Tangent bounds for a 2D quantum dot with 11 electrons (7 up, 4 down) at coupling 1/4

In the 2D continuum and in oscillator units, 11 electrons (7 up, 4 down) have H = Σ (pᵢ² + rᵢ²)/2 + Σ 1/(4rᵢⱼ), with 55 pairs. Bound the lowest energy E.

Final and intermediate bounds are rounded outwards (lower ones down, upper ones up), with their coefficients rounded in the safe direction. Gaps come from the printed bounds.

1. No repulsion. The shells hold 1, 2, 3, 1 up and 1, 2, 1 down, with 15 quanta in all, so E ≥ 15 + 11 = 26.

2. One tangent. 1/r is convex in r², so 1/r ≥ 3/(2d) − r²/(2d³) for any d > 0, which leaves a solvable oscillator. The sum of rᵢⱼ² is the particle number times the sum of squared distances from the centre of mass, so only the relative modes soften, to a frequency Ω. Here Ω² = 1 − 2.75/d³ and the constant is 20.625/d. Filling shells, the relative modes give at least 25Ω. At and near the optimized d:
d = 2.1: Ω = √(1 − 2.75/2.1³) ≥ 0.8384 and E ≥ 1 + 25·0.8384 + 20.625/2.1 ≥ 31.781
d = 2.4: Ω = √(1 − 2.75/2.4³) ≥ 0.8950 and E ≥ 1 + 25·0.8950 + 20.625/2.4 ≥ 31.968
d = 3: Ω = √(1 − 2.75/3³) ≥ 0.9477 and E ≥ 1 + 25·0.9477 + 20.625/3 ≥ 31.567

3. A tangent for each kind of pair. Take d = 2.27 for the 28 ↑↓ pairs, 2.5 for the 21 ↑↑ pairs and 2.3 for the six ↓↓ pairs.
The ↑ and ↓ clouds oscillate against each other at √(1 − 2.75/2.27³) ≥ 0.8745.
Within ↑ there are at least 17 quanta with zero-point motion, at √(1 − 1.75/2.5³ − 1/2.27³) ≥ 0.8958.
Within ↓ there are at least 7 quanta with zero-point motion, at √(1 − 1/2.3³ − 1.75/2.27³) ≥ 0.8764.
E ≥ 1 + 0.8745 + 17·0.8958 + 7·0.8764 + 10.5/2.27 + 7.875/2.5 + 2.25/2.3 ≥ 31.991.

4. A determinant. Fill the unit oscillator's orbitals, labelled by right and left circular quanta: (0,0) (1,0) (0,1) (2,0) (1,1) (0,2) (3,0) for spin up; (0,0) (1,0) (0,1) (2,0) for spin down. The pair distribution follows from the form factors ⟨a|e^(ik·r)|b⟩, quoted without e^(−x/2), where x = k²/2. Each mode contributes the Laguerre polynomial Lₙ(y) on the diagonal, and the squared modulus (m!/n!)y^(n−m)[Lₘ^(n−m)(y)]² between m < n quanta, with y = x/2.
The diagonal form factors sum to 11 − 15x/2 + x² − x³/48, whose square is 121 − 165x + 313x²/4 − 371x³/24 + 21x⁴/16 − x⁵/24 + x⁶/2304.
Exchange removes the sum of all squared moduli, 7 + 19x²/4 − x³ + 47x⁴/192 + x⁵/192 + x⁶/2304 (spin up) and 4 + 3x²/2 + x⁴/64 (spin down).
Halving the rest, Σ⟨e^(ik·rᵢⱼ)⟩ = (55 − 165x/2 + 36x² − 347x³/48 + 101x⁴/192 − 3x⁵/128)e^(−x). By Fourier transformation, xʲe^(−x) adds to ⟨rˢ⟩ the Gaussian's value times (−s/2)(1 − s/2)…(j − 1 − s/2).
In Σ⟨1/rᵢⱼ⟩ the powers of x count as 1, 1/2, 3/4, 15/8, … times √(π/2), which gives (55 − 165/4 + 27 − 1735/128 + 3535/1024 − 2835/4096)·√(π/2) ≤ 37.544.
No particle can lose a quantum, so the centre of mass is in its ground state, and the relative motion has the oscillator energy 15 + 10 = 25, half of it kinetic.

5. The upper bound. Stretching only the relative coordinates by t gives ⟨H⟩ ≤ 1 + 25/(2t²) + 25t²/2 + 9.386/t. At t = 1.09, E ≤ 34.984.

Result: 31.991 ≤ E ≤ 34.984. Relative to the trial energy's rise above step 1, 8.984, the gaps are 33.6% (one tangent) and 33.3% (tangents by spin). The trial state's pairs have an rms distance of 1.09·√(11·25/55) ≈ 2.44 and a mean 1/r of 0.626, where step 2's tangent at d = 2.4 credits them with 0.410.

The single tangent and the same determinant at other couplings, with gaps relative to the upper bound's rise above 26:
Coupling 0.05: 27.2223 ≤ 1 + 25·√(1 − 0.55/2.26³) + 4.125/2.26 ≤ E ≤ 1 + (25/2)(1.02² + 1/1.02²) + 1.8772/1.02 ≤ 27.8601, a gap of 34.3%
Coupling 0.15: 29.623 ≤ 1 + 25·√(1 − 1.65/2.3³) + 12.375/2.3 ≤ E ≤ 1 + (25/2)(1.05² + 1/1.05²) + 5.6316/1.05 ≤ 31.483, a gap of 33.9%
Coupling 0.375: 34.834 ≤ 1 + 25·√(1 − 4.125/2.43³) + 30.9375/2.43 ≤ E ≤ 1 + (25/2)(1.13² + 1/1.13²) + 14.079/1.13 ≤ 39.210, a gap of 33.1%
Coupling 0.625: 40.348 ≤ 1 + 25·√(1 − 6.875/2.55³) + 51.5625/2.55 ≤ E ≤ 1 + (25/2)(1.2² + 1/1.2²) + 23.465/1.2 ≤ 47.235, a gap of 32.4%
Coupling 1.25: 53.111 ≤ 1 + 25·√(1 − 13.75/2.8³) + 103.125/2.8 ≤ E ≤ 1 + (25/2)(1.38² + 1/1.38²) + 46.93/1.38 ≤ 65.376, a gap of 31.1%